A two-dimensional donor in a disc with a magnetic field and a Robin wall: local-energy bounds

In effective atomic units, H = ½(−i∇ + A)² − 1/r acts in the 2D continuum region r < 0.5, with ∂ψ/∂r = ½ψ at r = 0.5. The vector potential A_φ = 4r describes a uniform field B = 8. States go as e^(imφ). Bound E, the lowest level with m = 0, from both sides. Levels are counted within that sector.

Bounds are rounded outwards (lower ones down, upper ones up). Gaps come from the printed numbers.

Here ½(m/r + A_φ)² = 8r².

Put r = ½x and write the radial function as f(x). On 0 < x < 1,
  Hf = [−2x f″ − 2f′ − (2 − 2x³)f]/x.
The boundary condition is f′(1) = (1/4)f(1). If f > 0 inside, E lies between the extremes of the local energy e = Hf/f (Barta). For e to stay finite, f needs f′(0) = −f(0) (the cusp).

Degree 2 allows:
  f = 7 − 7x + 4x²,
  f′ = −7 + 8x,
  f″ = 8,
  x·Hf = −18x − 8x² + 14x³ − 14x⁴ + 8x⁵,
  e = (−18 − 8x + 14x² − 14x³ + 8x⁴)/(7 − 7x + 4x²).
Expand both polynomials in x^j(1 − x)^(4 − j):
j | numerator | denominator | ratio
0 | −18 | 7 | −2.57
1 | −80 | 21 | −3.81
2 | −118 | 25 | −4.72
3 | −82 | 15 | −5.47
4 | −18 | 4 | −4.50
The denominators are positive, so f has no other zero and e is a weighted mean of the ratios. Rows 3 and 0 prove −5.47 ≤ E ≤ −2.57. Subdivision sharpens that to −4.89 ≤ E ≤ −2.57, with e least near x = 0.78.

Degree 6 does better:
  f = 59 − 59x + 47x² − 19x³ + 10x⁴ − 3x⁵ + x⁶,
  f′ = −59 + 94x − 57x² + 40x³ − 15x⁴ + 6x⁵,
  f″ = 94 − 114x + 120x² − 60x³ + 30x⁴,
  x·Hf = −258x + 248x² − 164x³ + 12x⁴ + 28x⁵ − 40x⁶ + 20x⁷ − 6x⁸ + 2x⁹,
  e = (−258 + 248x − 164x² + 12x³ + 28x⁴ − 40x⁵ + 20x⁶ − 6x⁷ + 2x⁸)/(59 − 59x + 47x² − 19x³ + 10x⁴ − 3x⁵ + x⁶).
Expand both polynomials in x^j(1 − x)^(8 − j):
j | numerator | denominator | ratio
0 | −258 | 59 | −4.3729
1 | −1816 | 413 | −4.3971
2 | −5652 | 1286 | −4.3950
3 | −10212 | 2328 | −4.3866
4 | −11752 | 2685 | −4.3769
5 | −8856 | 2026 | −4.3712
6 | −4288 | 980 | −4.3755
7 | −1226 | 279 | −4.3943
8 | −158 | 36 | −4.3889
Rows 1 and 5, rounded outwards, prove −4.3971 ≤ E ≤ −4.3711. Subdivision sharpens that to −4.3897 ≤ E ≤ −4.3728, with e least near x = 0.96.

The next level in the sector is Δ ≈ 25.0 higher. Polynomials fitted to flatten e about a numerical solution's energy, checked exactly, give:
degree | lower | upper | gap/Δ | seconds
4 | −4.406 | −4.361 | 0.0018 | 0.008
6 | −4.38496 | −4.38420 | 3.0e-5 | 0.01
8 | −4.384604 | −4.384585 | 7.6e-7 | 0.01

At E ≈ −4.385 the eigenfunction's series begins 1 − x + 0.798x² − 0.332x³ + 0.193x⁴ − 0.0768x⁵, and f/59 begins 1 − x + 0.797x² − 0.322x³ + 0.169x⁴ − 0.0508x⁵. The printed f of degree 6 has ⟨r⟩ ≈ 0.3082, against 0.3082 for the eigenfunction (both uncertified). Its bounds are 6.8e-4 Δ apart, while its mean energy is only 4.8e-9 Δ above E (from unrounded values).

The sector's lowest level of H + gr² is concave in g, with slope ⟨r²⟩. Local-energy bounds put it above −4.27329 at g = 1, above −4.49633 at g = −1 and below −4.38459 at g = 0. The two chords give 0.11130 ≤ ⟨r²⟩ ≤ 0.11174.